7 repelling beads joined by 9 springs

Classical beads a to g move in three dimensions. Each of the springs ab, ag, bc, bg, cd, cf, cg, de, ef has the energy r²/2, and each of the 21 pairs of beads adds 1/r², r being their distance. Springs can cross. Enclose the lowest energy E₀.

Bounds are rounded outwards (lower ones down, upper ones up), the best c down, and energies in other dimensions up. Gaps come from the printed bounds.

For any w > 0, 1/r² ≥ m(w) − wr²/2 with m = √(2w), and equality at w = 2/r⁴. Giving each pair a weight w leaves Σ m(w) plus a quadratic form in the positions, with the matrix Ω = L − L(w), where L is the springs' graph Laplacian and L(w) that of the weights. So Ω ⪰ 0 proves E₀ ≥ Σ m(w).

Equal weights. The degrees are 2, 3, 4, 2, 2, 2, 3, and det(λ − L) = λ(λ − 2)(λ − 4)(λ² − 4λ + 2)(λ² − 8λ + 14). Its lowest nonzero root, 0.5858, must cover the eigenvalue 7w of L(w), so w = 0.08368 (rounded down) and E₀ ≥ 8.59.

Paths. There are 9, 7, 4, 1 pairs at graph distances D = 1, 2, 3, 4. Try w = c/D⁴. By Cauchy–Schwarz a pair's r² is at most D times the sum of r² along a shortest path, so it loads each spring there by c/D³, shared equally among such paths. The loads, divided by c, are
cd cf: 1 + 3/8 + 2/27 + (1/2)/64 = 1.4569
bc cg: 1 + (5/2)/8 + 2/27 + (1/2)/64 = 1.3944
de ef: 1 + 1/8 + 1/27 + (1/2)/64 = 1.1698
ab ag: 1 + (1/2)/8 + 1/27 + (1/2)/64 = 1.1073
bg: 1
Loads up to 1 keep Ω ⪰ 0, so c ≈ 0.6864. The unrounded c gives m ≈ 1.1717, 0.2929, 0.1302, 0.0732 and E₀ ≥ 13.18. Testing Ω directly allows c = 0.7426, for 13.71.

Free weights. E is convex in the Gram matrix of the beads, so its minimum in 6 dimensions is easy to find, and its unrounded distances give the best w, here rounded down.
pairs | D | r | w | m
ab ag | 1 | 1.231 | 0.87 | 1.31909
bc cg | 1 | 1.329 | 0.64 | 1.13137
bg | 1 | 1.140 | 1.18 | 1.53623
cd cf | 1 | 1.370 | 0.568 | 1.06583
de ef | 1 | 1.258 | 0.799 | 1.26412
ac | 2 | 2.292 | 0.0724 | 0.38053
bd bf dg fg | 2 | 2.500 | 0.0511 | 0.31969
ce | 2 | 2.027 | 0.118 | 0.48580
df | 2 | 1.669 | 0.257 | 0.71694
ad af | 3 | 3.480 | 0.0136 | 0.16492
be eg | 3 | 3.278 | 0.0173 | 0.18601
ae | 4 | 4.319 | 0.00574 | 0.10714
Ω has the diagonal 0.155, 0.191, 1.394, 0.26, 0.244, 0.26, 0.191, and exact elimination finds only the positive pivots 0.155, 0.08, 0.258, 0.04, 0.004, 0.001. So E₀ ≥ 14.768. Weights of 14 digits (<0.01 s) give 14.779094, and with the best of 150 descents in 3D,
14.779094 ≤ E₀ ≤ 14.779095.

Relative to the upper bound, the gap is 42% with equal weights, 11% with paths, 7.2% with the best c and under 0.0001% with free weights. The relaxed optimum spans 3 dimensions (numerically), with Σx² = 14.6, 1.39, 0.650 along its principal axes. The best energies found in 1D (18.1830) and in 2D (14.7939) obey the same bound.